Effective mass along ∇x from the ground state's density, in a square lattice with plane group p4mm

In the infinite continuum, H = −∇² + (∇²√ρ)/√ρ has ground state √ρ, where

ρ = 1 + 0.1 C₁ − 0.4 C₂
C₁ = cos 2x + cos 2y
C₂ = cos 2x cos y + cos x cos 2y

For small k along ∇x the lowest band is φ|k|². Bound φ = m/m*, which is also a mean-field condensate's superfluid fraction at this density.

Bounds are rounded outwards (lower ones down, upper ones up). Percentages come from the printed numbers.

For periodic u, the state √ρ exp(iκ(x + u)) has energy κ²J, where J = ⟨ρ|∇(x + u)|²⟩ is a mean over the cell. The best u is exact to order κ², so φ = min J. Subdivision and a term-by-term estimate prove 0.39 ≤ ρ ≤ 2, so φ ≥ 0.39. By Cauchy–Schwarz, any conserved current also gives a lower bound. A uniform one gives φ ≥ 1/⟨1/ρ⟩ ≥ 0.91, and straight streamlines (Leggett) the mean of each line's harmonic mean, φ ≥ 0.91. At fixed x, ρ averages to 1 + 0.1 cos 2x, so the best u(x) gives the harmonic mean of that, φ ≤ 0.995.

Any u has a residual r = ∇·ρ∇(x + u), and correcting it would lower J by exactly ⟨r (−∇·ρ∇)⁻¹ r⟩. Replacing ρ there by its extremes puts the minimum between J − R/0.39 and J − R/2, where R = ⟨r (−∇²)⁻¹ r⟩. These 16 waves are needed, with −∇²f = tf:

wave | t | mean square
f₁ = sin 2x | 4 | 1/2
f₂ = sin 2x cos y | 5 | 1/4
f₃ = sin x cos 2y | 5 | 1/4
f₄ = sin x | 1 | 1/2
f₅ = sin x cos y | 2 | 1/4
f₆ = sin 2x cos 2y | 8 | 1/4
f₇ = sin 3x cos y | 10 | 1/4
f₈ = sin x cos 3y | 10 | 1/4
f₉ = sin 3x cos 2y | 13 | 1/4
f₁₀ = sin 2x cos 3y | 13 | 1/4
f₁₁ = sin 4x | 16 | 1/2
f₁₂ = sin 4x cos y | 17 | 1/4
f₁₃ = sin x cos 4y | 17 | 1/4
f₁₄ = sin 3x cos 3y | 18 | 1/4
f₁₅ = sin 4x cos 2y | 20 | 1/4
f₁₆ = sin 2x cos 4y | 20 | 1/4

∇x·∇C₁ = −2 f₁ and ∇x·∇C₂ = −2 f₂ − f₃. So u = 0 has r = −0.2 f₁ + 0.8 f₂ + 0.4 f₃ and R = 0.2²×(1/2)/4 + 0.8²×(1/4)/5 + 0.4²×(1/4)/5 ≈ 0.04500, giving 0.884 ≤ φ ≤ 0.978, which gains nothing from below. Next vary u in f₁, f₂ and f₃.

−∇·(C₁∇f₁) = 4 f₆ + 4 f₁₁
−∇·(C₂∇f₁) = f₃ + 3 f₉ + 4 f₁₂
−∇·(C₁∇f₂) = (3/2) f₂ + (7/2) f₁₀ + (9/2) f₁₂
−∇·(C₂∇f₂) = (1/4) f₅ + (5/4) f₇ + (5/4) f₈ + 2 f₁₁ + (9/4) f₁₄ + (5/2) f₁₅
−∇·(C₁∇f₃) = −(3/2) f₃ + (1/2) f₄ + (7/2) f₉ + (9/2) f₁₃
−∇·(C₂∇f₃) = (1/2) f₁ − (1/4) f₅ + (5/4) f₇ − (5/4) f₈ + (9/4) f₁₄ + (5/2) f₁₆

With coefficients c₁, c₂ and c₃, J = 1 + 0.2 c₁ − 0.4 c₂ − 0.2 c₃ + 2 c₁² − 0.2 c₁c₃ + 1.2875 c₂² + 1.2125 c₃². Near its minimum, u = −0.05 f₁ + 0.16 f₂ + 0.08 f₃ has J ≈ 0.95652 and
r = 0.016 f₁ − 0.024 f₂ − 0.008 f₃ − 0.004 f₄ + 0.008 f₅ + 0.02 f₆ + 0.12 f₇ + 0.04 f₈ − 0.088 f₉ − 0.056 f₁₀ + 0.148 f₁₁ − 0.152 f₁₂ − 0.036 f₁₃ + 0.216 f₁₄ + 0.16 f₁₅ + 0.08 f₁₆.
Then R ≈ 0.00279 (its largest parts being 25% from f₁₁, 23% from f₁₄ and 13% from f₇), so 0.9493 ≤ φ ≤ 0.9552. The best u has the symmetry of ∇x·∇ρ, and all such waves up to a cutoff give:

symmetrized waves in u | J ≤ | φ ≥ | φ ≤ | width/(1 − φ) | time
5 with t ≤ 5 | 0.9565 | 0.9500 | 0.9552 | 11% | 0.9 ms
11 with t ≤ 13 | 0.9560 | 0.9512 | 0.9551 | 8.5% | 0.8 ms
25 with t ≤ 32 | 0.95406 | 0.95383 | 0.95401 | 0.39% | 0.8 ms
56 with t ≤ 72 | 0.9539636 | 0.9539603 | 0.9539630 | 0.0059% | 5 ms
124 with t ≤ 157 | 0.95396221 | 0.95396219 | 0.95396221 | 4.3×10⁻⁵% | 2 ms

So 1.04825955 ≤ m*/m ≤ 1.04825958. Second order in ρ − 1 gives 1 − 0.04500, which is provably too high, by about 2.3% of 1 − φ.

Changing the modulation gives:

ρ | second order | certified φ
1 + 0.05 C₁ − 0.2 C₂ | 0.9888 | [0.9887, 0.9888]
1 − 0.05 C₁ + 0.2 C₂ | 0.9888 | [0.9883, 0.9884]
1 − 0.4 C₂ | 0.9600 | [0.9575, 0.9576]
1 + 0.1 C₁ | 0.9950 | [0.9949, 0.9950]